Where are the electrons of Kr¹⁴⁺?

Kr¹⁴⁺ (titanium-like krypton) has 22 electrons and a fixed nucleus, with H = Σᵢ(−½∇ᵢ² − 36/rᵢ) + W (continuum, nonrelativistic, atomic units), where W sums 1/rᵢⱼ over 231 pairs. Let n count the electrons within R of the nucleus. Bound ⟨n⟩ in an exact ground state, of energy E, for R = 0.059, 0.25 and 0.76 bohr.

Bounds are rounded outwards (lower ones down, upper ones up). The gap and percentages come from the printed numbers.

The Hartree–Fock determinant [Ar] 3d⁴ ⁵D gives E ≤ −2660.6. So for any number t, a lower bound L on H + tn gives, in the ground state, t⟨n⟩ ≥ L − E ≥ L + 2660.6. Smearing the 22 electrons to Gaussians of width s lowers their repulsion, and their difference from a screening charge (charges q shaped like exp(−r²/a²)) has a positive Coulomb energy. Dropping that square gives Onsager's inequality W ≥ Σᵢu(rᵢ) − D, with u(r) = maxₛ[Σq erf(r/√(a² + s²))/r − 1/(√(2π)s)] and D = ΣΣqq′/√(π(a² + a′²)). That leaves independent electrons, whose lowest levels we add up. At t = 0, (q, a) = (1.7, 0.041), (5.8, 0.12), (6.7, 0.3), (7.8, 0.51) gives D ≤ 739.48 (the unrounded sum of self-energies near 28.1, 112, 59.7, 47.6 and cross terms near 87.7, 42.4, 29.2, 136, 97.4, 99.7). At a few radii, with one term for each Gaussian and the smeared electron's self-energy last, adding the terms as rounded:

r | best s | u(r) | screened charge 36 − ru
0.02 | 0.029 | 36 + 53 + 25 + 17 − 14 = 117 | 33.7
0.05 | 0.036 | 27.4 + 49.6 + 24.8 + 17.2 − 11.1 = 107.9 | 30.6
0.1 | 0.053 | 16.4 + 41.7 + 24.0 + 16.9 − 7.5 = 91.5 | 26.9
0.2 | 0.088 | 8.5 + 27.3 + 21.3 + 16.2 − 4.5 = 68.8 | 22.2
0.5 | 0.20 | 3.40 + 11.57 + 12.73 + 12.53 − 1.99 = 38.24 | 16.9
1 | 0.43 | 1.70 + 5.79 + 6.65 + 7.53 − 0.93 = 20.74 | 15.3

Lower bounds on the filled levels of −½∇² − 36/r + u are 1s² −537.72, 2s² −86.25, 2p⁶ −80.44, 3s² −24.96, 3p⁶ −22.80, 3d⁴ −18.97, so E ≥ −1993.18 − 739.48 ≥ −2732.7. That gap, 72.1 or 2.7% of the upper bound's size, gets divided by t, so t can't be small, while a large t distorts the atom.

The term tn is a barrier of radius R for t > 0, which bounds the count from below, and a well for t < 0, which bounds it from above. The screening is refitted each time. The table has the best t tried from a round series, and, if that gives information, a smaller and a larger one.

R | t | L | count
0.059 | 150 | −2447.8 | ≥ 1.4
0.059 | 300 | −2196.7 | ≥ 1.5
0.059 | 700 | −1763.1 | ≥ 1.2
0.059 | −150 | −3054.0 | ≤ 2.7
0.059 | −300 | −3422.8 | ≤ 2.6
0.059 | −700 | −4792.0 | ≤ 3.1
0.25 | 30 | −2441.1 | ≥ 7.3
0.25 | 70 | −2101.2 | ≥ 7.9
0.25 | 150 | −1773.9 | ≥ 5.9
0.25 | −20 | −2943.0 | ≤ 14.2
0.25 | −50 | −3313.3 | ≤ 13.1
0.25 | −100 | −4103.1 | ≤ 14.5
0.76 | 10 | −2527.3 | ≥ 13.3
0.76 | 20 | −2355.3 | ≥ 15.2
0.76 | 50 | −2020.6 | ≥ 12.8
0.76 | −500 | −13708.8 | ≤ 22.1 (no information)

For the barrier of height 300 and radius 0.059, (q, a) = (1.4, 0.048), (5.6, 0.13), (6.7, 0.3), (8.3, 0.52) gives D ≤ 680.72 and, per electron, the lower bounds 1s² −334.99, 2p⁶ −74.54, 2s² −72.52, 3s² −22.52, 3p⁶ −21.64, 3d⁴ −19.71, so H + tn ≥ −1515.98 − 680.72 ≥ −2196.7. Hence ⟨n⟩ ≥ (−2196.7 + 2660.6)/300 ≥ 1.5.

For the well of depth 300 and radius 0.059, (q, a) = (2, 0.039), (5.5, 0.1), (6.6, 0.28), (7.8, 0.48) gives D ≤ 820.14 and, per electron, the lower bounds 1s² −773.08, 2p⁶ −98.13, 2s² −93.41, 3s² −26.16, 3p⁶ −25.93, 3d⁴ −18.23, so H + tn ≥ −2602.58 − 820.14 ≥ −3422.8. Hence ⟨n⟩ ≤ (−3422.8 + 2660.6)/(−300) ≤ 2.6.

Taking the best rows, and that the count lies between 0 and 22:

R | subshells with ⟨r⟩ < R | determinant's count | certified count | enclosed charge 36 − ⟨n⟩
0.059 | 1s | 2.0 | 1.5 to 2.6 | 33.4 to 34.5
0.25 | 1s 2s 2p | 10.0 | 7.9 to 13.1 | 22.9 to 28.1
0.76 | 1s 2s 2p 3s 3p 3d | 21.0 | 15.2 to 22.0 | 14.0 to 20.8

The intervals span 55%, 52% and 32% of the determinant's counts. On average at most 6.8 electrons lie beyond 0.76 bohr.